An off-centre donor in a parabolic wire and a parallel magnetic field

The confinement has ω_x = 0.25 and ω_y = 0.25, and B = 0.5 lies along z. In effective atomic units and without spin, H = ½(p + A)² + 0.03125(x − 2)² + 0.03125y² − 1/r, with A = (−0.25y, 0.25x, 0). Enclose E, the lowest level with even parity under z → −z, in the 3D continuum.

Bounds, including intermediate ones, are rounded outwards (lower ones down, upper ones up). Gaps and percentages come from the printed numbers.

Expanded, H = H₀ − 1/r with H₀ = ½p² + 0.0625ρ² − 0.125x + 0.25L_z + 0.125, where ρ² = x² + y². Its normal modes have Ω⁴ − 0.375Ω² + 1/256 = 0, or Ω = 0.1036 and 0.6036, and motion along z is free. So its spectrum in the sector starts at E₀ ≈ 0.3536.

By the diamagnetic inequality, 0.47(p + A)² − 1/r ≥ −0.5/0.94. The rest of H is at least 0.0630, so E ≥ −0.4690. Giving 0.195p² to the attraction puts its level n = 1 at −0.5/0.39. Then H₀ − 0.195p² has Ω⁴ − 0.2775Ω² + 1.8906e-4 = 0, or Ω = 0.02613 and 0.5261; and a classical minimum of −39/176, so it's at least 0.0545. Together, E ≥ −1.2276. From above, the trial function e^(−λr) with nℓ, m = 1s, 0 has ⟨H⟩ = 0.5λ² − λ + 0.125 + 0.125/λ², and λ = 1.2 gives E ≤ −0.2681.

To prove E ≥ ε, show that H − ε has no negative eigenvalue. For a share t of the kinetic energy, write H − ε = [t(p² + λ²)/2 − 1/r] + W. The bracket is diagonal in the Sturmians, which are Coulomb functions with the common exponent λ and ⟨1/r⟩ = 1. Its entries are tλn − 1, with n = radial nodes + ℓ + 1, so only the first few are negative. If W ≥ 0, then W ≥ WP(PWP)⁻¹PW for any projector P (Aronszajn), and with P on a few Sturmians that leaves a finite matrix. For one function φ, with w = ⟨s, Wφ⟩ on each Sturmian s, the determinant changes sign, so that one negative eigenvalue is lifted, if ⟨φ, Wφ⟩ + Σw²/(tλn − 1) < 0. Sturmians left out of a table have w = 0.

Take t = 0.42, λ = 1.3 and ε = −0.43. Then H₀ − 0.21p² has Ω⁴ − 0.27Ω² + 0.0001 = 0, or Ω = 0.0192582 and 0.519258; and a classical minimum of −21/64, so it's at least −0.058867. That is at least ε + tλ²/2 = −0.0751, so W ≥ 0. For the single Sturmian φ with nℓ, m = 1s, 0, which L_z annihilates,
  Wφ = [0.754/r − 0.29 + 0.0625ρ² − 0.125x]φ.
The table has each operator's element between s and φ at λ = 1. By scaling, w is their sum with the weights −0.29/1.3 ≈ −0.22308, 0.0625/1.3³ ≈ 0.028448 and −0.125/1.3² ≈ −0.073964, plus 0.754 for s = φ.
s (nℓ, m) | overlap | ρ² | x | w | tλn − 1 | w²/(tλn − 1)
1s, 0 | 1 | 2 | 0 | 0.5878 | −0.454 | −0.7610
2s, 0 | −√2/2 | −3√2 | 0 | 0.03705 | 0.092 | 0.01492
2p, 1 | 0 | 0 | −1 | 0.07396 | 0.092 | 0.05946
2p, −1 | 0 | 0 | 1 | −0.07396 | 0.092 | 0.05946
3s, 0 | 0 | 2√3 | 0 | 0.09855 | 0.638 | 0.01522
3p, 1 | 0 | 0 | 1/2 | −0.03698 | 0.638 | 0.0021
3p, −1 | 0 | 0 | −1/2 | 0.03698 | 0.638 | 0.0021
3d, 0 | 0 | −√6 | 0 | −0.06968 | 0.638 | 0.007610
4s, 0 | 0 | −1 | 0 | −0.02845 | 1.184 | 6.8e-4
4d, 0 | 0 | 1 | 0 | 0.02845 | 1.184 | 6.8e-4
The last column and ⟨φ, Wφ⟩ = 0.5878 add up to −0.011 < 0. That lifts the bracket's only negative entry, so E ≥ −0.43.

Now P takes all Sturmians with n ≤ N. The upper bound is Rayleigh–Ritz's in the same shells, with its own λ, and both are checked in interval arithmetic.
N | functions | λ | t | lower | upper | gap/binding | seconds, given λ
1 | 1 | 1.4 | 0.41 | −0.42 | −0.268 | 0.23 | 0.03
2 | 4 | 1.6 | 0.35 | −0.313 | −0.2874 | 0.039 | 0.02
3 | 10 | 1.6 | 0.34 | −0.2994 | −0.2935 | 0.0091 | 0.02
5 | 35 | 1.6 | 0.34 | −0.29539 | −0.295158 | 3.6e-4 | 0.03
7 | 84 | 1.6 | 0.34 | −0.295239 | −0.2952242 | 2.3e-5 | 0.05
10 | 220 | 2 | 0.26 | −0.29522837 | −0.29522813 | 3.7e-7 | 0.2
With E₀ ≈ 0.353553391, the binding energy obeys 0.64878152 ≤ E₀ − E ≤ 0.64878177, and relative gaps use its lower end. The earlier lower bounds fall short of the best upper one by 27% (diamagnetic inequality), 144% (shared kinetic energy) and 21% (one-function projection). For a host like CdTe (mass 0.1, permittivity 10) the energy unit is 27.2 meV, so this level lies about 17.6 meV below E₀ at 11.8 T.

Perturbation theory from −1/2 adds 0.25 at first order, and −43/768 (ℓ = 0), −9/256 (ℓ = 1) and −5/384 (ℓ = 2) at second order. Its total, −0.3542, is below the best lower bound by 9.1% of the binding energy.

Keeping only the lowest angular momenta, at N = 7 and the same λ, with t searched afresh:
max ℓ | its weight in ψ at N = 10 (uncertified) | lower | upper
0 | 0.9670 | −0.347 | −0.275
1 | 0.0289 | −0.3006 | −0.2920
2 | 0.0036 | −0.29588 | −0.29473
3 | 4.4e-4 | −0.29534 | −0.295144
4 | 5.8e-5 | −0.295261 | −0.295204

The best Ritz function's moments (uncertified), with the first trial's in brackets, are ⟨1/r⟩ ≈ 1.09 (1.20), ⟨x²⟩ ≈ 0.789 (0.694), ⟨y²⟩ ≈ 0.663 (0.694), ⟨z²⟩ ≈ 0.866 (0.694), ⟨x⟩ ≈ 0.270 (0) and ⟨L_z⟩ ≈ −0.0206 (0).

Varying B:
B | E₀ | binding at least | at most
0.175 | 0.2649 | 0.60051 | 0.60052
0.35 | 0.3052 | 0.62310 | 0.62311
0.5 | 0.3536 | 0.64878 | 0.64879
0.7 | 0.4301 | 0.68665 | 0.68670

The sector's lowest level of H + gx is concave in g, and its slope is the mean ⟨x⟩. So the chords between lower bounds at ±g and E ≤ −0.29522813 enclose that mean.
g | lower at g | lower at −g | mean ≥ | ≤
0.04 | −0.28638321 | −0.30827281 | 0.22 | 0.33
0.004 | −0.29416841 | −0.29632985 | 0.264 | 0.276
0.0004 | −0.29512052 | −0.29533663 | 0.2690 | 0.2713